Li₃He⁹⁺ as a chain of two pairs: a lower bound from the local energy of a Jastrow function, built term by term from a shortlist

Two electrons move around these fixed nuclei, with positions (x, y, z) in bohr:
  1: charge 2 at (0, 0, −1.062)
  2: charge 3 at (0, 0, −0.562)
  3: charge 3 at (0, 0, 0.188)
  4: charge 3 at (0, 0, 0.688)
E is the ground-state energy. In atomic units, without the constant repulsion between the nuclei, H = −∇²/2 + V, where ∇ acts on the coordinates of both electrons, u is the distance between them, and V is 1/u plus the sum over electrons and nuclei of −(charge)/(distance). Write Δ for ∇².
A variational calculation with many Gaussians gives −30.669, a little above E (computed). The task is to prove a lower bound without a basis set.

Terms that are alike share a coefficient, and are written as sums:
  Σ is over all the nuclei
  Σ_A is over nucleus 1
  Σ_B is over nucleus 2
  Σ_C is over nucleus 3
  Σ_D is over nucleus 4
  Σ_K is over the pair (1, 2), 0.50 apart
  Σ_L is over the pair (3, 4), 0.50 apart
  Σ_M is over the pair (2, 3), 0.75 apart
Inside a sum, a is an electron's distance from the first nucleus and b from the second. So |∇a| = 1 and Δa = 2/a, and c = ∇a·∇b is the cosine of the angle between the directions to the two nuclei. Also r² = x² + y² + z². A term for one electron stands for its sum over both.
Terms for both electrons depend on u and, inside a sum, on the electrons' distances a₁ and a₂ from the nucleus, on Hylleraas's coordinates s = a₁ + a₂ and t = a₁ − a₂, and on the scalar product h of their positions measured from it. In those terms p = a₁a₂, and c is instead h/p, the cosine of the angle between the electrons. Then
  |∇s|² = 2, |∇t|² = 2, |∇u|² = 2, |∇h|² = (s² + t²)/2, ∇s·∇t = 0, ∇s·∇u = s(1 − c)/u, ∇s·∇h = sc, ∇t·∇u = t(1 + c)/u, ∇t·∇h = −tc, ∇u·∇h = −u, Δs = 2s/p, Δt = −2t/p, Δu = 4/u, Δh = 0.
They may also use v = z/√(0.2 + r²), with a subscript for the electron.

The local energy of φ = exp(−S) is
  W = Hφ/φ = V + ΔS/2 − |∇S|²/2.
For any state ψ, integration by parts gives ⟨ψ|H − W|ψ⟩ = ∫|∇ψ − ψ∇φ/φ|²/2 ≥ 0, so E ≥ inf W (Barta's inequality). Here S must be finite inside the region. It may have cusps, but no kink across a surface, which would add a delta function to W. W is concave in the coefficients of S, so optimizing them is a convex problem with one constraint for each configuration, and only a few constraints are active. Adding a multiple of f to S changes W at the rate Δf/2 − ∇S·∇f. It can raise the best bound by at most its coefficient times the sum of these rates, weighted by the active constraints' Lagrange multipliers. Limits are for ε → 0⁺. Where W diverges, the constraint is that its leading coefficient is not negative, and the rates are those of that coefficient. The rates use the printed coefficients. Multipliers and optimized values are only computed. The multipliers add up to 1, apart from those where W diverges, and negligible ones are left out. “Proved” means that W ≥ the bound was verified for all configurations by interval arithmetic on boxes, with 1/r as a coordinate far away, and with each pole bounded through its coefficient. In six dimensions that is costly, so only the last S is proved. To keep it affordable, the optimization holds the coefficient of each pole at a nucleus above 0.036, and that of 1/u above 0.15. The proved bound is rounded down, and the gaps and the final percentage come from the printed energies.

Start with S = α Σ_A(a) + β Σ_B(a) + γ Σ_C(a) + δ Σ_D(a), a product of orbitals on all the nuclei. W's poles at the nuclei must not be negative, so α ≥ 2, β ≥ 3, γ ≥ 3 and δ ≥ 3. But far away all the ∇a are parallel, so |∇S|² tends to at least 242, and the best bound is only −121. S needs each cusp only near its own nucleus.

The first new term comes from a scan of logarithms and reciprocals of sums over the nuclei, with constants sized from the charges and the variational calculation. Every candidate in turn is added, with all the coefficients roughly optimized, and one is picked by how much of the gap to the computed E it closes, with a penalty for its length. The other candidates shown are sampled afterwards, favouring those that gain, but leaving out any that beat it or nearly tie.

Round 1. About 220 candidates are tried for a term ηf, including these:
  f = ln(Σ_A(exp(−6a)) + Σ_B(exp(−6a)) + 1.5 Σ_C(exp(−6a)) + Σ_D(exp(−6a))).
  f = ln(Σ(exp(−6a))), for which, with m for the sum, ∇m = Σ((−6 exp(−6a))∇a), Δm = Σ((36 − 12/a) exp(−6a)) and Δf = Δm/m − |∇m|²/m².
  f = ln(Σ(exp(−2.5a))), for which, with m for the sum, ∇m = Σ((−2.5 exp(−2.5a))∇a), Δm = Σ((6.25 − 5/a) exp(−2.5a)) and Δf = Δm/m − |∇m|²/m².
With all the coefficients optimized again:
  f | best η | bound
  ln(Σ_A(exp(−6a)) + Σ_B(exp(−6a)) + 1.5 Σ_C(exp(−6a)) + Σ_D(exp(−6a))) | −0.46 | −36.1
  ln(Σ(exp(−6a))) | −0.47 | −36.3
  ln(Σ(exp(−2.5a))) | −1.6 | −32.7
Keep ln(Σ(exp(−2.5a))), so that S = α Σ_A(a) + β Σ_B(a) + γ Σ_C(a) + δ Σ_D(a) + η ln(Σ(exp(−2.5a))).
Refined further, the optimum has η ≈ −1.59, δ ≈ 0.227, γ ≈ 0.363, β ≈ 0.515 and α ≈ −0.0891, and before rounding gives inf W ≈ −32.74 (computed), which leaves a gap of 2.1 to the computed E.
At the optimum, the active constraints are:
  (1) electron 1 at (−0.37, 0, 0.25), 0.38 from nucleus 3; electron 2 at (0.37, 0, 0.25), 0.38 from nucleus 3; u ≈ 0.74: multiplier 0.6
  (2) electron 1 at (0.12, 0, 0.26), 0.14 from nucleus 3; electron 2 at (−0.13, 0, −0.65), 0.16 from nucleus 2; u ≈ 0.94: multiplier 0.35
  (3) electron 1 at (0.13, 0, 0.22), 0.13 from nucleus 3; electron 2 at (−0.03, 0, 0.95), 0.26 from nucleus 4; u ≈ 0.75: multiplier 0.05

Later terms often gain nothing until others are there, so a larger search, which is not shown, first makes a shortlist. From about 330 simple terms, sized in the same way, it adds many to S, picking each to reduce the mean square of W's shortfall below a goal near the computed E. It then drops the least useful of them until nine are left, and repeats the adding and dropping twice more.
The later rounds go back to the S of round 1, and only decide in what order to add these terms, and when to stop. Each optimizes roughly with every unused one, then fully with the three that look best, and keeps the best of those. Their pairs are tried too, and the best pair is kept instead if it does clearly better and none of the three gains much alone. Only then are the pairs shown, without near-ties. A few other terms are drawn at random for comparison. They are never kept, and are left out if they nearly tie with the best of the three, or beat it.

Round 2. The shortlist has nine candidates for a term ζf, and these look best:
  f = u/(1 + u), Δf = 4/(u(1 + u)) − 8/(1 + u)² + 4u/(1 + u)³.
  f = ln(Σ_A(exp(−6a)) + Σ_B(exp(−6a)) + Σ_C(exp(−6a)) + 0.1 Σ_D(exp(−6a))).
  f = ln(0.2 Σ_A(exp(−2.5a)) + Σ_B(exp(−2.5a)) + Σ_C(exp(−2.5a)) + Σ_D(exp(−2.5a))).
Others, for comparison:
  f = ln(0.03 Σ_A(exp(−1.5a)) + Σ_B(exp(−1.5a)) + Σ_C(exp(−1.5a)) + Σ_D(exp(−1.5a))).
  f = Σ_K(ab/(a + b)), Δf = Σ_K(2a/(b(a + b)) + 2b/(a(a + b)) + 2c/(a + b) − 2a(2 + c)/(a + b)² − 2b(2 + c)/(a + b)² + 4ab(1 + c)/(a + b)³).
  f = Σ_A(h/(2 + s)²), Δf = Σ_A(−4hs/(p(2 + s)³) − 4sc/(2 + s)³ + 12h/(2 + s)⁴).
The rates are left out, because not all their weighted sums are reliable.
With all the coefficients optimized again:
  f | best ζ | bound
  u/(1 + u) | −0.43 | −32.44
  ln(Σ_A(exp(−6a)) + Σ_B(exp(−6a)) + Σ_C(exp(−6a)) + 0.1 Σ_D(exp(−6a))) | −0.093 | −32.31
  ln(0.2 Σ_A(exp(−2.5a)) + Σ_B(exp(−2.5a)) + Σ_C(exp(−2.5a)) + Σ_D(exp(−2.5a))) | −1.1 | −32.34
  ln(0.03 Σ_A(exp(−1.5a)) + Σ_B(exp(−1.5a)) + Σ_C(exp(−1.5a)) + Σ_D(exp(−1.5a))) | −1.3 | −32.54
  Σ_K(ab/(a + b)) | −0.52 | −32.62
  Σ_A(h/(2 + s)²) | 0.97 | −32.69
Keep ln(Σ_A(exp(−6a)) + Σ_B(exp(−6a)) + Σ_C(exp(−6a)) + 0.1 Σ_D(exp(−6a))), so that S = α Σ_A(a) + β Σ_B(a) + γ Σ_C(a) + δ Σ_D(a) + η ln(Σ(exp(−2.5a))) + ζ ln(Σ_A(exp(−6a)) + Σ_B(exp(−6a)) + Σ_C(exp(−6a)) + 0.1 Σ_D(exp(−6a))).
Refined further, the optimum has ζ ≈ −0.0935, η ≈ −1.36, δ ≈ 0.343, γ ≈ 0.199, β ≈ 0.318 and α ≈ 0.137, and before rounding gives inf W ≈ −32.31 (computed), which leaves a gap of 1.6.
At the optimum, the active constraints are:
  (1) electron 1 at (−0.27, 0, 0.28), 0.29 from nucleus 3; electron 2 at (0.48, 0, −0.14), 0.58 from nucleus 3; u ≈ 0.86: multiplier 0.43
  (2) electron 1 at (−0.11, 0, −0.66), 0.15 from nucleus 2; electron 2 at (0.18, 0, 0.26), 0.19 from nucleus 3; u ≈ 0.96: multiplier 0.31
  (3) electron 1 at (−0.29, 0, 0.67), 0.29 from nucleus 4; electron 2 at (0.38, 0, −0.14), 0.50 from nucleus 3; u ≈ 1.1: multiplier 0.26
  (4) electron 1 at (ε, 0, 0.188), on nucleus 3; electron 2 at (0.33, 0, 1.19), 0.60 from nucleus 4; u ≈ 1.1: εW → γ − 1.68η − 5.9ζ − 3 (to three digits), multiplier 0.63

Round 3. The shortlist has eight candidates for a term κf, and these look best:
  f = ln(0.2 Σ_A(exp(−2.5a)) + Σ_B(exp(−2.5a)) + Σ_C(exp(−2.5a)) + Σ_D(exp(−2.5a))).
  f = Σ_B(h/(2 + s)), Δf = Σ_B(−2hs/(p(2 + s)²) − 2sc/(2 + s)² + 4h/(2 + s)³).
  f = u/(1 + u).
Others, for comparison:
  f = Σ_L(ab/(0.1 + a + b)), Δf = Σ_L(2a/(b(0.1 + a + b)) + 2b/(a(0.1 + a + b)) + 2c/(0.1 + a + b) − 2a(2 + c)/(0.1 + a + b)² − 2b(2 + c)/(0.1 + a + b)² + 4ab(1 + c)/(0.1 + a + b)³).
  f = z²/(0.1 + r²)², Δf = 2/(0.1 + r²)² − 28z²/(0.1 + r²)³ + 24r²z²/(0.1 + r²)⁴.
  f = Σ_A(a²/(0.1 + a)), Δf = Σ_A(6/(0.1 + a) − 6a/(0.1 + a)² + 2a²/(0.1 + a)³).
With all the coefficients optimized again:
  f | rates at (1), (2), (3), (4) | weighted sum | best κ | bound
  ln(0.2 Σ_A(exp(−2.5a)) + Σ_B(exp(−2.5a)) + Σ_C(exp(−2.5a)) + Σ_D(exp(−2.5a))) | 5.0, −9.0, 5.2, −1.7 | −0.36 | −1.3 | −31.92
  Σ_B(h/(2 + s)) | 0.69, 0.86, 0.46, 0 | 0.68 | 0.19 | −32.23
  u/(1 + u) | −1.5, −0.74, −1.2, 0 | −1.2 | −0.43 | −32.08
  Σ_L(ab/(0.1 + a + b)) | −1.0, −0.14, −0.90, 0.83 | −0.18 | no gain (meaning under about 1% of what is left to gain)
  z²/(0.1 + r²)² | 7.35, −26.9, 17.3, 0 | −0.68 | no gain
  Σ_A(a²/(0.1 + a)) | −1.0, 2.9, −1.9, 0 | −0.025 | no gain
Keep ln(0.2 Σ_A(exp(−2.5a)) + Σ_B(exp(−2.5a)) + Σ_C(exp(−2.5a)) + Σ_D(exp(−2.5a))), so that S = α Σ_A(a) + β Σ_B(a) + γ Σ_C(a) + δ Σ_D(a) + η ln(Σ(exp(−2.5a))) + ζ ln(Σ_A(exp(−6a)) + Σ_B(exp(−6a)) + Σ_C(exp(−6a)) + 0.1 Σ_D(exp(−6a))) + κ ln(0.2 Σ_A(exp(−2.5a)) + Σ_B(exp(−2.5a)) + Σ_C(exp(−2.5a)) + Σ_D(exp(−2.5a))).
Refined further, the optimum has κ ≈ −1.32, ζ ≈ −0.0735, η ≈ −0.0524, δ ≈ 0.324, γ ≈ 0.255, β ≈ −0.101 and α ≈ 0.492, and before rounding gives inf W ≈ −31.92 (computed), which leaves a gap of 1.3.
At the optimum, the active constraints with the largest multipliers, apart from those where W diverges, are:
  (1) electron 1 at (−0.32, 0, 0.24), 0.32 from nucleus 3; electron 2 at (0.32, 0, 0.24), 0.32 from nucleus 3; u ≈ 0.64: multiplier 0.32
  (2) electron 1 at (0.156, 0, 0.249), 0.17 from nucleus 3; electron 2 at (−0.259, 0, −0.723), 0.30 from nucleus 2; u ≈ 1.1: multiplier 0.32
  (3) electron 1 at (−0.25, 0, 0.69), 0.25 from nucleus 4; electron 2 at (0.15, 0, −0.14), 0.36 from nucleus 3; u ≈ 0.92: multiplier 0.2
  (4) electron 1 at (0, 0, 0.89), 0.20 from nucleus 4; electron 2 at (0, 0, −0.15), 0.34 from nucleus 3; u ≈ 1.0: multiplier 0.07

Round 4. The shortlist has seven candidates for a term νf, and these look best:
  f = Σ_B(h/(2 + s)).
  f = Σ_C(√(0.1 + a²)), Δf = Σ_C(3/√(0.1 + a²) − a²/((0.1 + a²)√(0.1 + a²))).
  f = u/(1 + u).
Others, for comparison:
  f = Σ_A(1/((0.5 + a₁²)(0.5 + a₂²))).
  f = Σ_M(ln(0.1 + (a − b)²)), Δf = Σ_M(4(a − b)/(a(0.1 + (a − b)²)) − 4(a − b)/(b(0.1 + (a − b)²)) + 4(1 − c)/(0.1 + (a − b)²) + 8(a − b)²(c − 1)/(0.1 + (a − b)²)²).
With all the coefficients optimized again:
  f | best ν | bound
  Σ_B(h/(2 + s)) | 0.26 | −31.86
  Σ_C(√(0.1 + a²)) | 0.32 | −31.86
  u/(1 + u) | −0.43 | −31.64
  Σ_A(1/((0.5 + a₁²)(0.5 + a₂²))) | no gain
  Σ_M(ln(0.1 + (a − b)²)) | no gain
Keep u/(1 + u), so that S = α Σ_A(a) + β Σ_B(a) + γ Σ_C(a) + δ Σ_D(a) + η ln(Σ(exp(−2.5a))) + ζ ln(Σ_A(exp(−6a)) + Σ_B(exp(−6a)) + Σ_C(exp(−6a)) + 0.1 Σ_D(exp(−6a))) + κ ln(0.2 Σ_A(exp(−2.5a)) + Σ_B(exp(−2.5a)) + Σ_C(exp(−2.5a)) + Σ_D(exp(−2.5a))) + νu/(1 + u).
Refined further, the optimum has ν ≈ −0.425, κ ≈ −1.35, ζ ≈ −0.0671, η ≈ −0.0657, δ ≈ 0.277, γ ≈ 0.295, β ≈ −0.14 and α ≈ 0.546, and before rounding gives inf W ≈ −31.64 (computed), which leaves a gap of 0.97.
At the optimum, the active constraints with the largest multipliers, apart from those where W diverges, are:
  (1) electron 1 at (0.2, 0, 0.25), 0.21 from nucleus 3; electron 2 at (0.34, 0, −0.68), 0.36 from nucleus 2; u ≈ 0.94: multiplier 0.62
  (2) electron 1 at (0.25, 0, 0.63), 0.26 from nucleus 4; electron 2 at (0.21, 0, −0.18), 0.42 from nucleus 3; u ≈ 0.81: multiplier 0.28
  (3) electron 1 at (0.19, 0, 0.26), 0.20 from nucleus 3; electron 2 at (0.03, 0, −1.37), 0.31 from nucleus 1; u ≈ 1.6: multiplier 0.07
  (4) electron 1 at (0.2, 0, 0.28), 0.22 from nucleus 3; electron 2 at (0.25, 0, −0.22), 0.42 from nucleus 2; u ≈ 0.50: multiplier 0.02

Round 5. The shortlist has six candidates for a term τf, and these look best:
  f = ln(Σ(1/(0.05 + a²))), for which, with m for the sum, ∇m = Σ((−2a/(0.05 + a²)²)∇a), Δm = Σ(8a²/(0.05 + a²)³ − 6/(0.05 + a²)²) and Δf = Δm/m − |∇m|²/m².
  f = Σ_C(√(0.1 + a²)).
  f = (v₁ − v₂)²/(0.5 + u).
Others, for comparison:
  f = Σ(t²/(0.5 + s)²), Δf = Σ(4/(0.5 + s)² − 4t²/(p(0.5 + s)²) − 4st²/(p(0.5 + s)³) + 12t²/(0.5 + s)⁴).
  f = Σ_L((a − b)²), Δf = Σ_L(12 − 4a/b − 4b/a − 4c).
  f = Σ_L(ln(0.03 + (a − b)²)), Δf = Σ_L(4(a − b)/(a(0.03 + (a − b)²)) − 4(a − b)/(b(0.03 + (a − b)²)) + 4(1 − c)/(0.03 + (a − b)²) + 8(a − b)²(c − 1)/(0.03 + (a − b)²)²).
With all the coefficients optimized again:
  f | best τ | bound
  ln(Σ(1/(0.05 + a²))) | 0.015 | −31.596
  Σ_C(√(0.1 + a²)) | 0.45 | −31.523
  (v₁ − v₂)²/(0.5 + u) | −0.037 | −31.522
  Σ(t²/(0.5 + s)²) | no gain
  Σ_L((a − b)²) | 0.035 | −31.613
  Σ_L(ln(0.03 + (a − b)²)) | −0.0014 | −31.629
Keep (v₁ − v₂)²/(0.5 + u), so that S = α Σ_A(a) + β Σ_B(a) + γ Σ_C(a) + δ Σ_D(a) + η ln(Σ(exp(−2.5a))) + ζ ln(Σ_A(exp(−6a)) + Σ_B(exp(−6a)) + Σ_C(exp(−6a)) + 0.1 Σ_D(exp(−6a))) + κ ln(0.2 Σ_A(exp(−2.5a)) + Σ_B(exp(−2.5a)) + Σ_C(exp(−2.5a)) + Σ_D(exp(−2.5a))) + νu/(1 + u) + τ(v₁ − v₂)²/(0.5 + u).
Refined further, the optimum has τ ≈ −0.0358, ν ≈ −0.365, κ ≈ −1.43, ζ ≈ −0.0713, η ≈ 0.0183, δ ≈ 0.246, γ ≈ 0.305, β ≈ −0.192 and α ≈ 0.51, and before rounding gives inf W ≈ −31.52 (computed), which leaves a gap of 0.85.
At the optimum, the active constraints are:
  (1) electron 1 at (0.18, 0, 0.22), 0.18 from nucleus 3; electron 2 at (0.26, 0, 0.68), 0.26 from nucleus 4; u ≈ 0.47: multiplier 0.4
  (2) electron 1 at (0.22, 0, 0.16), 0.22 from nucleus 3; electron 2 at (0.3, 0, −0.74), 0.35 from nucleus 2; u ≈ 0.90: multiplier 0.32
  (3) electron 1 at (−0.3, 0, 0.3), 0.32 from nucleus 3; electron 2 at (0.29, 0, −0.15), 0.45 from nucleus 3; u ≈ 0.74: multiplier 0.16
  (4) electron 1 at (−0.27, 0, 0.6), 0.28 from nucleus 4; electron 2 at (0.23, 0, −0.15), 0.41 from nucleus 3; u ≈ 0.90: multiplier 0.09
  (5) electron 1 at (0.23, 0, 0.2), 0.23 from nucleus 3; electron 2 at (0.01, 0, −1.31), 0.25 from nucleus 1; u ≈ 1.5: multiplier 0.03
  (6) electron 1 at (ε, 0, −0.562), on nucleus 2; electron 2 at (0.04, 0, −0.11), 0.30 from nucleus 3; u ≈ 0.45: εW → β − 1.68η − 5.66ζ − 1.99κ − 3 (to three digits), multiplier 0.52

Round 6. The shortlist has five candidates for a term ξf, and these look best:
  f = Σ(t²/(0.3 + s)²), Δf = Σ(4/(0.3 + s)² − 4t²/(p(0.3 + s)²) − 4st²/(p(0.3 + s)³) + 12t²/(0.3 + s)⁴).
  f = ln(Σ(1/(0.05 + a²))).
  f = Σ_C(√(0.1 + a²)).
Others, for comparison:
  f = Σ_M((a − b)²/(a + b)²), Δf = Σ_M(4(a − b)/(a(a + b)²) − 4(a − b)/(b(a + b)²) + 4(1 − c)/(a + b)² − 4(a − b)²/(a(a + b)³) − 4(a − b)²/(b(a + b)³) + 12(1 + c)(a − b)²/(a + b)⁴).
  f = Σ_D(√(0.3 + a²)), Δf = Σ_D(3/√(0.3 + a²) − a²/((0.3 + a²)√(0.3 + a²))).
  f = 1/Σ(1/(0.5 + a)), for which, with m for the sum, ∇m = Σ((−1/(0.5 + a)²)∇a), Δm = Σ(2/(0.5 + a)³ − 2/(a(0.5 + a)²)) and Δf = 2|∇m|²/m³ − Δm/m².
With all the coefficients optimized again:
  f | rates at (1), (2), (3), (4), (5), (6) | weighted sum | best ξ | bound
  Σ(t²/(0.3 + s)²) | 2.4, 2.5, 3.2, 1.6, 1.5, −2.6 | 1.1 | 0.057 | −31.48
  ln(Σ(1/(0.05 + a²))) | −2.4, 5.0, 9.0, 6.6, 6.0, 0 | 2.9 | 0.015 | −31.49
  Σ_C(√(0.1 + a²)) | 1.1, 0.061, 0.87, 0.47, −2.7, 0 | 0.56 | 0.49 | −31.36
  Σ_M((a − b)²/(a + b)²) | 1.3, 4.5, 5.0, 4.9, 3.1, −5.3 | 0.54 | no gain
  Σ_D(√(0.3 + a²)) | 2.0, −1.3, 0.50, 1.1, −3.7, 0 | 0.45 | 0.20 | −31.46
  1/Σ(1/(0.5 + a)) | −0.059, −0.20, −0.24, −0.14, −0.63, 0.21 | −0.048 | −1.8 | −31.46
Keep Σ_C(√(0.1 + a²)), so that S = α Σ_A(a) + β Σ_B(a) + γ Σ_C(a) + δ Σ_D(a) + η ln(Σ(exp(−2.5a))) + ζ ln(Σ_A(exp(−6a)) + Σ_B(exp(−6a)) + Σ_C(exp(−6a)) + 0.1 Σ_D(exp(−6a))) + κ ln(0.2 Σ_A(exp(−2.5a)) + Σ_B(exp(−2.5a)) + Σ_C(exp(−2.5a)) + Σ_D(exp(−2.5a))) + νu/(1 + u) + τ(v₁ − v₂)²/(0.5 + u) + ξ Σ_C(√(0.1 + a²)).
Refined further, the optimum has ξ ≈ 0.503, τ ≈ −0.0391, ν ≈ −0.425, κ ≈ −1.61, ζ ≈ −0.0504, η ≈ 0.0458, δ ≈ −0.017, γ ≈ 0.0435, β ≈ −0.375 and α ≈ 0.481, and before rounding gives inf W ≈ −31.36 (computed), which leaves a gap of 0.69.
At the optimum, the active constraints with the largest multipliers, apart from those where W diverges, are:
  (1) electron 1 at (0.31, 0, 0.26), 0.32 from nucleus 3; electron 2 at (0.33, 0, −0.74), 0.37 from nucleus 2; u ≈ 1.0: multiplier 0.36
  (2) electron 1 at (−0.35, 0, 0.38), 0.40 from nucleus 3; electron 2 at (0.37, 0, −0.13), 0.49 from nucleus 3; u ≈ 0.88: multiplier 0.35
  (3) electron 1 at (0.05, 0, 0.26), 0.088 from nucleus 3; electron 2 at (0.19, 0, 0.61), 0.21 from nucleus 4; u ≈ 0.38: multiplier 0.15
  (4) electron 1 at (0.22, 0, 0.6), 0.24 from nucleus 4; electron 2 at (0.34, 0, −0.15), 0.48 from nucleus 3; u ≈ 0.76: multiplier 0.05

Round 7. The shortlist has four candidates for a term θf, and these look best:
  f = Σ(t²/(0.3 + s)²).
  f = Σ_B(h/(2 + s)).
  f = ln(Σ(1/(0.05 + a²))).
Others, for comparison:
  f = Σ_A(u²/(0.5 + s)), Δf = Σ_A(12/(0.5 + s) − 4s(1 − c)/(0.5 + s)² − 2su²/(p(0.5 + s)²) + 4u²/(0.5 + s)³).
  f = Σ_A(u/(0.3 + s)), Δf = Σ_A(4/(u(0.3 + s)) − 2s(1 − c)/(u(0.3 + s)²) − 2su/(p(0.3 + s)²) + 4u/(0.3 + s)³).
With all the coefficients optimized again:
  f | best θ | bound
  Σ(t²/(0.3 + s)²) | no gain
  Σ_B(h/(2 + s)) | no gain
  ln(Σ(1/(0.05 + a²))) | 0.014 | −31.34
  Σ_A(u²/(0.5 + s)) | no gain
  Σ_A(u/(0.3 + s)) | no gain
Keep ln(Σ(1/(0.05 + a²))), so that S = α Σ_A(a) + β Σ_B(a) + γ Σ_C(a) + δ Σ_D(a) + η ln(Σ(exp(−2.5a))) + ζ ln(Σ_A(exp(−6a)) + Σ_B(exp(−6a)) + Σ_C(exp(−6a)) + 0.1 Σ_D(exp(−6a))) + κ ln(0.2 Σ_A(exp(−2.5a)) + Σ_B(exp(−2.5a)) + Σ_C(exp(−2.5a)) + Σ_D(exp(−2.5a))) + νu/(1 + u) + τ(v₁ − v₂)²/(0.5 + u) + ξ Σ_C(√(0.1 + a²)) + θ ln(Σ(1/(0.05 + a²))).
Refined further, the optimum has θ ≈ 0.0146, ξ ≈ 0.468, τ ≈ −0.0307, ν ≈ −0.392, κ ≈ −1.5, ζ ≈ −0.0512, η ≈ −0.0586, δ ≈ 0.0384, γ ≈ 0.0724, β ≈ −0.33 and α ≈ 0.458, and before rounding gives inf W ≈ −31.34 (computed), which leaves a gap of 0.67.
At the optimum, the active constraints are:
  (1) electron 1 at (0.31, 0, 0.25), 0.32 from nucleus 3; electron 2 at (0.3, 0, −0.71), 0.33 from nucleus 2; u ≈ 0.96: multiplier 0.29
  (2) electron 1 at (−0.4, 0, 0.31), 0.42 from nucleus 3; electron 2 at (0.42, 0, −0.08), 0.50 from nucleus 3; u ≈ 0.91: multiplier 0.27
  (3) electron 1 at (0.2, 0, 0.64), 0.21 from nucleus 4; electron 2 at (0.37, 0, −0.13), 0.49 from nucleus 3; u ≈ 0.79: multiplier 0.15
  (4) electron 1 at (0.06, 0, 0.26), 0.094 from nucleus 3; electron 2 at (0.2, 0, 0.66), 0.20 from nucleus 4; u ≈ 0.42: multiplier 0.15
  (5) electron 1 at (0.07, 0, −0.5), 0.094 from nucleus 2; electron 2 at (0.09, 0, −0.01), 0.22 from nucleus 3; u ≈ 0.49: multiplier 0.09
  (6) electron 1 at (0.01, 0, −1.27), 0.21 from nucleus 1; electron 2 at (0.3, 0, 0.24), 0.30 from nucleus 3; u ≈ 1.5: multiplier 0.05

Round 8. The shortlist has three candidates for a term ωf:
  f = Σ(t²/(0.3 + s)²).
  f = Σ_B(h/(2 + s)).
  f = Σ(t²/(0.5 + s + u)²), Δf = Σ(4/(0.5 + s + u)² − 4t²/(p(0.5 + s + u)²) − 8t²(2 + c)/(u(0.5 + s + u)³) − 4st²/(p(0.5 + s + u)³) + 12st²(1 − c)/(u(0.5 + s + u)⁴) + 24t²/(0.5 + s + u)⁴).
Others, for comparison:
  f = Σ(h/(2 + s)), Δf = Σ(−2hs/(p(2 + s)²) − 2sc/(2 + s)² + 4h/(2 + s)³).
  f = ln(Σ_A(exp(−3a)) + 30 Σ_B(exp(−3a)) + Σ_C(exp(−3a)) + Σ_D(exp(−3a))).
  f = z²/(0.1 + r²), Δf = 2/(0.1 + r²) − 14z²/(0.1 + r²)² + 8r²z²/(0.1 + r²)³.
  f = Σ(u²/(0.5 + s + u)²), Δf = Σ(12/(0.5 + s + u)² − 8s(1 − c)/(0.5 + s + u)³ − 24u/(0.5 + s + u)³ − 4su²/(p(0.5 + s + u)³) + 12su(1 − c)/(0.5 + s + u)⁴ + 24u²/(0.5 + s + u)⁴).
With all the coefficients optimized again:
  f | rates at (1), (2), (3), (4), (5), (6) | weighted sum | best ω | bound
  Σ(t²/(0.3 + s)²) | 3.0, 2.8, 1.1, −4.4, −3.0, 2.0 | 0.96 | 0.021 | −31.322
  Σ_B(h/(2 + s)) | −0.26, 0.87, −0.52, −0.99, −0.48, 1.0 | −0.060 | no gain
  Σ(t²/(0.5 + s + u)²) | 0.37, 0.99, −0.17, −2.8, −2.7, 0.65 | −0.28 | −0.094 | −31.319
  Σ(h/(2 + s)) | −1.7, 3.5, −1.7, −2.8, −2.3, 2.5 | −0.31 | no gain
  ln(Σ_A(exp(−3a)) + 30 Σ_B(exp(−3a)) + Σ_C(exp(−3a)) + Σ_D(exp(−3a))) | 4.04, 4.79, 1.91, −0.712, −33.1, 10.6 | 0.20 | no gain
  z²/(0.1 + r²) | 0.586, 4.56, 0.616, −11.6, 5.14, 0.0738 | 0.22 | no gain
  Σ(u²/(0.5 + s + u)²) | 0.63, −2.3, 0.61, 2.3, 4.1, −1.1 | 0.31 | no gain
Some pairs, as ωf + σg:
  f | g | best ω, σ | bound
  Σ(t²/(0.3 + s)²) | Σ_B(h/(2 + s)) | 0.020, −0.035 | −31.32
  Σ(t²/(0.5 + s + u)²) | Σ(t²/(0.3 + s)²) | −0.18, 0.045 | −31.26
  Σ(t²/(0.5 + s + u)²) | Σ_B(h/(2 + s)) | −0.095, 0.0020 | −31.32
Keep Σ(t²/(0.5 + s + u)²) and Σ(t²/(0.3 + s)²), so that S = α Σ_A(a) + β Σ_B(a) + γ Σ_C(a) + δ Σ_D(a) + η ln(Σ(exp(−2.5a))) + ζ ln(Σ_A(exp(−6a)) + Σ_B(exp(−6a)) + Σ_C(exp(−6a)) + 0.1 Σ_D(exp(−6a))) + κ ln(0.2 Σ_A(exp(−2.5a)) + Σ_B(exp(−2.5a)) + Σ_C(exp(−2.5a)) + Σ_D(exp(−2.5a))) + νu/(1 + u) + τ(v₁ − v₂)²/(0.5 + u) + ξ Σ_C(√(0.1 + a²)) + θ ln(Σ(1/(0.05 + a²))) + ω Σ(t²/(0.5 + s + u)²) + σ Σ(t²/(0.3 + s)²).
Refined further, the optimum has σ ≈ 0.0443, ω ≈ −0.178, θ ≈ 0.0184, ξ ≈ 0.444, τ ≈ −0.0249, ν ≈ −0.425, κ ≈ −1.48, ζ ≈ −0.0535, η ≈ −0.0705, δ ≈ 0.0586, γ ≈ 0.0616, β ≈ −0.312 and α ≈ 0.442, and before rounding gives inf W ≈ −31.26 (computed), which leaves a gap of 0.59.
At the optimum, the active constraints with the largest multipliers, apart from those where W diverges, are:
  (1) electron 1 at (−0.35, 0, 0.33), 0.38 from nucleus 3; electron 2 at (0.37, 0, −0.14), 0.49 from nucleus 3; u ≈ 0.86: multiplier 0.617
  (2) electron 1 at (−0.12, 0, −0.57), 0.12 from nucleus 2; electron 2 at (0.2, 0, 0.62), 0.21 from nucleus 4; u ≈ 1.2: multiplier 0.11
  (3) electron 1 at (0.06, 0, 0.25), 0.086 from nucleus 3; electron 2 at (0.19, 0, 0.64), 0.20 from nucleus 4; u ≈ 0.41: multiplier 0.09
  (4) electron 1 at (0.13, 0, 0.21), 0.13 from nucleus 3; electron 2 at (0, 0, −1.24), 0.18 from nucleus 1; u ≈ 1.5: multiplier 0.07

Round 9. The shortlist has one candidate for a term λf:
  f = Σ_B(h/(2 + s)).
Others, for comparison:
  f = ln(Σ(1/(0.5 + a²))), for which, with m for the sum, ∇m = Σ((−2a/(0.5 + a²)²)∇a), Δm = Σ(8a²/(0.5 + a²)³ − 6/(0.5 + a²)²) and Δf = Δm/m − |∇m|²/m².
  f = ln(Σ_A(exp(−2.5a)) + 0.2 Σ_B(exp(−2.5a)) + Σ_C(exp(−2.5a)) + Σ_D(exp(−2.5a))).
  f = ln(Σ_A(exp(−3a)) + Σ_B(exp(−3a)) + 30 Σ_C(exp(−3a)) + Σ_D(exp(−3a))).
With all the coefficients optimized again:
  f | best λ | bound
  Σ_B(h/(2 + s)) | 0.13 | −31.21
  ln(Σ(1/(0.5 + a²))) | no gain
  ln(Σ_A(exp(−2.5a)) + 0.2 Σ_B(exp(−2.5a)) + Σ_C(exp(−2.5a)) + Σ_D(exp(−2.5a))) | 0.14 | −31.25
  ln(Σ_A(exp(−3a)) + Σ_B(exp(−3a)) + 30 Σ_C(exp(−3a)) + Σ_D(exp(−3a))) | −0.038 | −31.25
Keep Σ_B(h/(2 + s)), so that S = α Σ_A(a) + β Σ_B(a) + γ Σ_C(a) + δ Σ_D(a) + η ln(Σ(exp(−2.5a))) + ζ ln(Σ_A(exp(−6a)) + Σ_B(exp(−6a)) + Σ_C(exp(−6a)) + 0.1 Σ_D(exp(−6a))) + κ ln(0.2 Σ_A(exp(−2.5a)) + Σ_B(exp(−2.5a)) + Σ_C(exp(−2.5a)) + Σ_D(exp(−2.5a))) + νu/(1 + u) + τ(v₁ − v₂)²/(0.5 + u) + ξ Σ_C(√(0.1 + a²)) + θ ln(Σ(1/(0.05 + a²))) + ω Σ(t²/(0.5 + s + u)²) + σ Σ(t²/(0.3 + s)²) + λ Σ_B(h/(2 + s)).
Refined further, the optimum has λ ≈ 0.133, σ ≈ 0.0856, ω ≈ −0.314, θ ≈ 0.0217, ξ ≈ 0.448, τ ≈ −0.0357, ν ≈ −0.425, κ ≈ −1.49, ζ ≈ −0.05, η ≈ −0.0779, δ ≈ 0.0302, γ ≈ 0.0685, β ≈ −0.315 and α ≈ 0.42, and before rounding gives inf W ≈ −31.21 (computed), which leaves a gap of 0.54.

With the coefficients rounded one at a time, optimizing the rest again, and with room left for the interval arithmetic,
  S = 0.42 Σ_A(a) − 0.308 Σ_B(a) + 0.08 Σ_C(a) + 0.04 Σ_D(a) − 0.076 ln(Σ(exp(−2.5a))) − 0.05 ln(Σ_A(exp(−6a)) + Σ_B(exp(−6a)) + Σ_C(exp(−6a)) + 0.1 Σ_D(exp(−6a))) − 1.5 ln(0.2 Σ_A(exp(−2.5a)) + Σ_B(exp(−2.5a)) + Σ_C(exp(−2.5a)) + Σ_D(exp(−2.5a))) − 0.42u/(1 + u) − 0.03(v₁ − v₂)²/(0.5 + u) + 0.4 Σ_C(√(0.1 + a²)) + 0.02 ln(Σ(1/(0.05 + a²))) − 0.3 Σ(t²/(0.5 + s + u)²) + 0.09 Σ(t²/(0.3 + s)²) + 0.13 Σ_B(h/(2 + s))
is proved to give E ≥ −31.27. Without the electrons' repulsion the energy would be −32.49 (computed), so the bound recovers about 67% of what the repulsion adds.